Casimir bounds for Cu₁₀ as a 10-site fragment of the face-centred cubic lattice

All 10 sites are Cu²⁺ (s = 1/2). H = Σ J Sᵢ·Sⱼ over 19 bonds (model values, cm⁻¹):
J = 60 on 1–4, 1–5, 2–4, 2–6, 2–7, 3–4, 3–6, 4–5, 4–6, 4–7, 4–9, 5–7, 5–8, 5–9, 6–7, 6–10, 7–8, 7–9, 7–10
Bound E₀, the lowest of its 1024 energies, by splitting H into solvable pieces.

Bounds are rounded outwards (lower ones down, upper ones up). Gaps, the slack and its shares come from the printed numbers.

If H is a sum of pieces, E₀ is at least the sum of their lowest eigenvalues. S(A) sums the spins on the sites A, so S(A)² = Σ s(s+1) + 2Σ Sᵢ·Sⱼ. Two such spins of sizes a and b, coupled to c (written a ⊗ b → c), have S(A)·S(B) = [c(c+1) − a(a+1) − b(b+1)]/2. Images are under the 4 symmetries generated by (1 3)(2 9)(5 6)(8 10) and (1 8)(3 10)(4 7).

Minimizing each bond, E₀ ≥ −19×60×(1/2)×(1/2 + 1) = −855. That would need S₄·S(1,2,3,5,6,7,9) = −7×0.75 = −5.25, below its minimum −2.25.

A star is a site with some of its neighbours. A linear program shares the couplings among stars:
  15 S₄·S(1,2,3,5,7,9) ≥ −15×(1/2)×(3 + 1) = −30; likewise S₄·S(1,2,3,6,7,9), S₇·S(2,4,5,8,9,10) and S₇·S(2,4,6,8,9,10)
  15 S₄·S(1,2,3,5,9) ≥ −15×(1/2)×(5/2 + 1) = −26.25; likewise S₄·S(1,2,3,6,9), S₇·S(2,5,8,9,10) and S₇·S(2,6,8,9,10)
  30 S₅·S(1,4,8,9) ≥ −30×(1/2)×(2 + 1) = −45; likewise S₅·S(1,7,8,9), S₆·S(2,3,4,10) and S₆·S(2,3,7,10)
Pairs in several pieces get their full J: 4×15 = 60 on 1–4, 2–4, 4–7; 2×30 = 60 on 1–5, 2–6; 30 + 2×15 = 60 on 4–5 (and pairs equivalent by symmetry). So E₀ ≥ −4×30 − 4×26.25 − 4×45 = −405. No weights do better: ⟨Sᵢ·Sⱼ⟩ = −0.25 on 1–4, 2–6, 3–4, 4–5, 4–6, 4–7, 5–7, 5–9, 6–7, 7–8, 7–10; −0.5 on 1–5, 2–4, 2–7, 3–6, 4–9, 5–8, 6–10, 7–9 obeys all such inequalities at this energy. But it makes S(2,4,7)² = 2.25 + 2×(−2×0.5 − 0.25) = −0.25, below its minimum 0.75.

Adding triangles and tetrahedra:
  10 S₄·S(1,2,3) ≥ −10×(1/2)×(3/2 + 1) = −12.5; likewise S₄·S(1,3,9), S₇·S(2,8,10) and S₇·S(8,9,10)
  20 S₅·S(1,8,9) ≥ −20×(1/2)×(3/2 + 1) = −25; likewise S₆·S(2,3,10)
  20 S(1,4,5)² ≥ 20×(1/2)×(3/2) = 15; likewise S(3,4,6)², S(5,7,8)² and S(6,7,10)²
  10 S(2,4,6)² ≥ 10×(1/2)×(3/2) = 7.5; likewise S(2,6,7)², S(4,5,9)² and S(5,7,9)²
  15 S(2,4,7)² ≥ 15×(1/2)×(3/2) = 11.25; likewise S(4,7,9)²
Pairs in several pieces get their full J: 40 + 2×10 = 60 on 1–4; 40 + 20 = 60 on 1–5, 4–5; 30 + 20 + 10 = 60 on 2–4; 3×20 = 60 on 2–6; 2×30 = 60 on 4–7 (and pairs equivalent by symmetry). Subtract the squares' s(s+1) terms, 450×0.75 = 337.5. So E₀ ≥ −4×12.5 − 2×25 + 4×15 + 4×7.5 + 2×11.25 − 337.5 = −325. Bicliques such as S(4,7)·S(2,5,6,9) gain nothing.

Any state's mean energy bounds E₀ from above. A collinear state with 4, 5, 6, 7 down frustrates 4–5, 4–6, 4–7, 5–7, 6–7 and gives −14×15 + 5×15 = −135. In a coupled state Sᵢ acts as gᵢS(A) (projection theorem), with g = 1 at first. Joining A to B adds the energy K times the product S(A)·S(B), where K = Σ J gᵢgⱼ over the bonds between them:
  Align S(1,9) to 1: g = 1/2.
  Align S(2,3) to 1: g = 1/2.
  Align S(8,10) to 1: g = 1/2.
  S(1,9) with S₅, 1 ⊗ 1/2 → 1/2: product (0.75 − 2 − 0.75)/2 = −1, K = 2×60×(1/2) = 60, energy −60; g scales by (2 − 1)/0.75 = 4/3 and −1/3.
  S₇ with S(8,10), 1/2 ⊗ 1 → 1/2: product (0.75 − 0.75 − 2)/2 = −1, K = 2×60×(1/2) = 60, energy −60; g scales by (0.75 − 1)/0.75 = −1/3 and 4/3.
  S(2,3) with S₆, 1 ⊗ 1/2 → 1/2: product (0.75 − 2 − 0.75)/2 = −1, K = 2×60×(1/2) = 60, energy −60; g scales by (2 − 1)/0.75 = 4/3 and −1/3.
  S(1,5,9) with S(2,3,6), 1/2 ⊗ 1/2 → 1: product (2 − 0.75 − 0.75)/2 = 0.25, K = 0, energy 0; g scales by 1/2 and 1/2.
  S(1,2,3,5,6,9) with S₄, 1 ⊗ 1/2 → 1/2: product (0.75 − 2 − 0.75)/2 = −1, K = 4×60×(1/3) + 2×60×(−1/6) = 60, energy −60; g scales by (2 − 1)/0.75 = 4/3 and −1/3.
  S(1…6,9) with S(7,8,10), 1/2 ⊗ 1/2 → 1: product (2 − 0.75 − 0.75)/2 = 0.25, K = 2×60×(−1/3)×(4/9) + 60×(−1/3)×(−1/3) + 2×60×(−1/3)×(−2/9) + 2×60×(−2/9)×(2/3) = −20, energy −5.
So E₀ ≤ −4×60 − 5 = −245, with S = 1.

method | certified E₀ | relative gap to −267.29
19 bonds | ≥ −855.00 | 220%
+ 304 stars | ≥ −405.00 | 52%
+ 14 triangles and tetrahedra | ≥ −325.00 | 22%
+ 27 bicliques | ≥ −325.00 | 22%
+ mixtures of S(A)², S(B)², S(A)·S(B) (0.2 s) | ≥ −282.16 | 5.6%
SDP, ⟨O†O⟩ ≥ 0 for O linear in the spins (16 moments, <0.1 s) | ≥ −424.73 | 59%
SDP, O quadratic (194 moments, <0.1 s) | ≥ −271.00 | 1.4%
collinear | ≤ −135.00 | 49%
coupled | ≤ −245.00 | 8.3%
diagonalization (blocks ≤ 90, <0.1 s) | −267.30 to −267.29 | 0

Uncertified ⟨Sᵢ·Sⱼ⟩, averaged over images, in the ground state (coupled state in brackets): −0.368 (−0.417) on 1–4, −0.398 (−0.269) on 1–5, −0.297 (−0.185) on 2–4, −0.384 (−0.500) on 2–6, 0.123 (0.093) on 4–5, 0.071 (0.028) on 4–7. The last split's slack, −267.29 + 325 = 57.71, divides among its pieces by how far their means in that state (from unrounded correlations) exceed their minima:
piece | mean | minimum | share with images
20 S(1,4,5)² | 19.3 | 15 | 30%
10 S(2,4,6)² | 11.35 | 7.5 | 27%
15 S(2,4,7)² | 18.1 | 11.25 | 24%
10 S₄·S(1,2,3) | −10.3 | −12.5 | 15%
20 S₅·S(1,8,9) | −23.6 | −25 | 5%
Rounding makes the shares total 101%.

Diagonalization finds S = 1 for the ground state. It puts other total spins, led by 0, above −241.25, so at least 26.04 cm⁻¹ higher.